Order of two Bloch levels at A in a tetragonal lattice with space group P422

A particle in the infinite continuum has H = −∇² + V, with

V = −0.5 C₁ − 0.6 C₂ − 0.6 C₃
C₁ = cos x cos z + cos y cos z
C₂ = cos x cos y cos z
C₃ = sin 2x sin y sin z − sin x sin 2y sin z

The coordinates are the phases bᵢ·r of the cell's reciprocal basis, so ∇² = ∂x² + ∂y² + 1.5∂z², with energies in units of ħ²b₁²/2m. Reciprocal vectors G = (h, j, l) have integer entries, and |G|² = h² + j² + 1.5l².

At Bloch vector k = (1/2, 1/2, 1/2), sector A is even under (x, y, z) → (−y, −x, −z), and odd under (−y, x, z). Sector B is even under (y, −x, z), and odd under (−x, y, −z). Bound their lowest levels, E_A and E_B, and Δ = E_B − E_A.

Bounds are rounded outwards (lower ones down, upper ones up), and each term in a sum's upper bound is rounded up. Percentages and bounds on Δ come from the printed numbers.

Term by term V ≥ −(0.5×2 + 0.6×1 + 0.6×2) = −2.8, and subdividing the cell proves V ≥ v = −1.61.

Sector A has symmetrized waves of kinetic energy 0.875, 2.875, 2.875, …, of which twelve are needed.

function | kinetic energy t | mean square
f₁ = sin(x/2) sin(y/2) cos(z/2) | 0.875 | 1/8
f₂ = sin(3x/2) sin(y/2) cos(z/2) + sin(x/2) sin(3y/2) cos(z/2) | 2.875 | 1/4
f₃ = cos(3x/2) cos(y/2) sin(z/2) − cos(x/2) cos(3y/2) sin(z/2) | 2.875 | 1/4
f₄ = sin(x/2) sin(y/2) cos(3z/2) | 3.875 | 1/8
f₅ = sin(3x/2) sin(3y/2) cos(z/2) | 4.875 | 1/8
f₆ = sin(3x/2) sin(y/2) cos(3z/2) + sin(x/2) sin(3y/2) cos(3z/2) | 5.875 | 1/4
f₇ = cos(3x/2) cos(y/2) sin(3z/2) − cos(x/2) cos(3y/2) sin(3z/2) | 5.875 | 1/4
f₈ = cos(5x/2) cos(y/2) sin(z/2) − cos(x/2) cos(5y/2) sin(z/2) | 6.875 | 1/4
f₉ = sin(3x/2) sin(3y/2) cos(3z/2) | 7.875 | 1/8
f₁₀ = cos(5x/2) cos(3y/2) sin(z/2) − cos(3x/2) cos(5y/2) sin(z/2) | 8.875 | 1/4
f₁₁ = cos(5x/2) cos(y/2) sin(3z/2) − cos(x/2) cos(5y/2) sin(3z/2) | 9.875 | 1/4
f₁₂ = cos(5x/2) cos(3y/2) sin(3z/2) − cos(3x/2) cos(5y/2) sin(3z/2) | 11.875 | 1/4

C₁f₁ = −(1/2) f₁ + (1/4) f₂ − (1/2) f₄ + (1/4) f₆
C₂f₁ = (1/8) f₁ − (1/8) f₂ + (1/8) f₄ + (1/8) f₅ − (1/8) f₆ + (1/8) f₉
C₃f₁ = (1/8) f₃ + (1/8) f₇ − (1/8) f₈ + (1/8) f₁₀ − (1/8) f₁₁ + (1/8) f₁₂
Vf₁ = 0.175 f₁ − 0.05 f₂ − 0.075 f₃ + 0.175 f₄ − 0.075 f₅ − 0.05 f₆ − 0.075 f₇ + 0.075 f₈ − 0.075 f₉ − 0.075 f₁₀ + 0.075 f₁₁ − 0.075 f₁₂

So f₁ has energy θ = 0.875 + 0.175 = 1.05, and squared couplings (after normalization) w₂ = 0.05²×2 = 0.005, w₃ = 0.075²×2 = 0.01125, w₄ = 0.175² = 0.030625, w₅ = 0.075² = 0.005625, w₆ = 0.05²×2 = 0.005, w₇ = 0.075²×2 = 0.01125, w₈ = 0.075²×2 = 0.01125, w₉ = 0.075² = 0.005625, w₁₀ = 0.075²×2 = 0.01125, w₁₁ = 0.075²×2 = 0.01125 and w₁₂ = 0.075²×2 = 0.01125. Orthogonal to f₁, H ≥ t + v ≥ 2.875 − 1.61 = 1.265. By the Schur complement, any E below 1.265 with Σ w/(t + v − E) ≤ θ − E is a lower bound. At E = 0.957 the sum is 0.01625/0.308 + 0.030625/1.308 + 0.005625/2.308 + 0.01625/3.308 + 0.01125/4.308 + 0.005625/5.308 + 0.01125/6.308 + 0.01125/7.308 + 0.01125/9.308 ≤ 0.0528 + 0.0235 + 0.0025 + 0.0050 + 0.0027 + 0.0011 + 0.0018 + 0.0016 + 0.0013 = 0.0923, and θ − E = 0.093, so E_A ≥ 0.957. Temple's inequality, with variance Σw = 0.119375 and the second level at least 1.265, gives 1.05 − 0.119375/0.215 ≥ 0.494. V averages 0 in f₄, so f₁ + u f₄ has energy (1.05 + 0.35 u + 3.875 u²)/(1 + u²), and u = −0.062 gives E_A ≤ 1.040.

Sector B starts at t = 0.875, 2.875, 2.875, …, of which twelve are needed.

function | t | mean square
g₁ = cos(x/2) cos(y/2) sin(z/2) | 0.875 | 1/8
g₂ = sin(3x/2) sin(y/2) cos(z/2) − sin(x/2) sin(3y/2) cos(z/2) | 2.875 | 1/4
g₃ = cos(3x/2) cos(y/2) sin(z/2) + cos(x/2) cos(3y/2) sin(z/2) | 2.875 | 1/4
g₄ = cos(x/2) cos(y/2) sin(3z/2) | 3.875 | 1/8
g₅ = cos(3x/2) cos(3y/2) sin(z/2) | 4.875 | 1/8
g₆ = sin(3x/2) sin(y/2) cos(3z/2) − sin(x/2) sin(3y/2) cos(3z/2) | 5.875 | 1/4
g₇ = cos(3x/2) cos(y/2) sin(3z/2) + cos(x/2) cos(3y/2) sin(3z/2) | 5.875 | 1/4
g₈ = sin(5x/2) sin(y/2) cos(z/2) − sin(x/2) sin(5y/2) cos(z/2) | 6.875 | 1/4
g₉ = cos(3x/2) cos(3y/2) sin(3z/2) | 7.875 | 1/8
g₁₀ = sin(5x/2) sin(3y/2) cos(z/2) − sin(3x/2) sin(5y/2) cos(z/2) | 8.875 | 1/4
g₁₁ = sin(5x/2) sin(y/2) cos(3z/2) − sin(x/2) sin(5y/2) cos(3z/2) | 9.875 | 1/4
g₁₂ = sin(5x/2) sin(3y/2) cos(3z/2) − sin(3x/2) sin(5y/2) cos(3z/2) | 11.875 | 1/4

C₁g₁ = −(1/2) g₁ − (1/4) g₃ + (1/2) g₄ + (1/4) g₇
C₂g₁ = −(1/8) g₁ − (1/8) g₃ + (1/8) g₄ − (1/8) g₅ + (1/8) g₇ + (1/8) g₉
C₃g₁ = (1/8) g₂ − (1/8) g₆ + (1/8) g₈ + (1/8) g₁₀ − (1/8) g₁₁ − (1/8) g₁₂
Vg₁ = 0.325 g₁ − 0.075 g₂ + 0.2 g₃ − 0.325 g₄ + 0.075 g₅ + 0.075 g₆ − 0.2 g₇ − 0.075 g₈ − 0.075 g₉ − 0.075 g₁₀ + 0.075 g₁₁ + 0.075 g₁₂

Here θ = 0.875 + 0.325 = 1.2, and w₂ = 0.075²×2 = 0.01125, w₃ = 0.2²×2 = 0.08, w₄ = 0.325² = 0.105625, w₅ = 0.075² = 0.005625, w₆ = 0.075²×2 = 0.01125, w₇ = 0.2²×2 = 0.08, w₈ = 0.075²×2 = 0.01125, w₉ = 0.075² = 0.005625, w₁₀ = 0.075²×2 = 0.01125, w₁₁ = 0.075²×2 = 0.01125 and w₁₂ = 0.075²×2 = 0.01125. E must stay below 2.875 − 1.61 = 1.265. At E = 0.85 the sum is 0.09125/0.415 + 0.105625/1.415 + 0.005625/2.415 + 0.09125/3.415 + 0.01125/4.415 + 0.005625/5.415 + 0.01125/6.415 + 0.01125/7.415 + 0.01125/9.415 ≤ 0.220 + 0.075 + 0.003 + 0.027 + 0.003 + 0.002 + 0.002 + 0.002 + 0.002 = 0.336, and θ − E = 0.35, so E_B ≥ 0.85. Temple's inequality, with variance Σw = 0.344375, gives 1.2 − 0.344375/0.065 ≥ −4.10. V averages 0.2 in g₃, so g₁ + u g₃ has energy (1.2 + 0.8 u + 6.15 u²)/(1 + 2 u²), and u = −0.1 gives E_B ≤ 1.16.

So far −0.19 ≤ Δ ≤ 0.203, which leaves the order open. Now let P project on a sector's n functions of least kinetic energy, listed above or not. Ritz's upper bound ignores the rest. Schur's lower bound keeps the couplings to them, but lowers V to −1.61 among them. Aronszajn's lowers W = V + 1.61 ≥ 0 to WP(PWP)⁻¹PW, and also bounds the second level, which Temple's inequality needs.

sector | n | Ritz (upper) | Schur | Aronszajn | Temple | (upper − best lower)/splitting | time
A | 1 | 1.050 | 0.958 | 0.961 | 0.494 | 115% | 4 ms
A | 3 | 1.041 | 0.998 | 0.999 | 0.952 | 54% | 4 ms
A | 7 | 1.0245 | 1.0150 | 1.0151 | 0.9916 | 12% | 4 ms
A | 19 | 1.017144 | 1.017089 | 1.017089 | 1.016713 | 0.071% | 6 ms
A | 46 | 1.0170973 | 1.0170949 | 1.0170949 | 1.0170673 | 0.0031% | 10 ms
A | 105 | 1.01709514 | 1.01709513 | 1.01709513 | 1.01709509 | 1.3×10⁻⁵% | 26 ms
B | 1 | 1.20 | 0.86 | 0.89 | −4.10 | 399% | 4 ms
B | 3 | 1.150 | 1.044 | 1.052 | 0.956 | 126% | 4 ms
B | 7 | 1.104 | 1.092 | 1.092 | 1.065 | 15% | 5 ms
B | 19 | 1.09484 | 1.09471 | 1.09471 | 1.09395 | 0.17% | 5 ms
B | 46 | 1.0947339 | 1.0947291 | 1.0947291 | 1.0946756 | 0.0062% | 11 ms
B | 105 | 1.09472948 | 1.09472947 | 1.09472947 | 1.09472942 | 1.3×10⁻⁵% | 30 ms

Hence 0.07763433 ≤ Δ ≤ 0.07763435, and A is lower. Among all the levels at this k (uncertified), E_A is band 7 and E_B is band 8.

First-order perturbation theory gives Δ = 0.15. Second order gives 1.05 − 0.01625/2 − 0.030625/3 − 0.005625/4 − 0.01625/5 − 0.01125/6 − 0.005625/7 − 0.01125/8 − 0.01125/9 − 0.01125/11 ≈ 1.0207 for A, which is provably too high, by about 4.6% of |Δ|. For B it gives 1.2 − 0.09125/2 − 0.105625/3 − 0.005625/4 − 0.09125/5 − 0.01125/6 − 0.005625/7 − 0.01125/8 − 0.01125/9 − 0.01125/11 ≈ 1.0932, which is provably too low, by about 2.0% of |Δ|.

Against E_B ≈ 1.09473, at n = 7 the Ritz value, 1.10321, is 0.00848 too high and the Schur bound, 1.09227, is 0.00246 too low. The omitted part of the state has mean kinetic energy 8.5 and mean potential 0.004 (uncertified), where the bound assumes −1.61. Giving every omitted function the least of their kinetic energies, 6.875, makes the Schur bound 1.08742, which multiplies its error by 3.0. Using the floor −2.8 instead makes the Schur bound 1.08918, which multiplies its error by 2.3.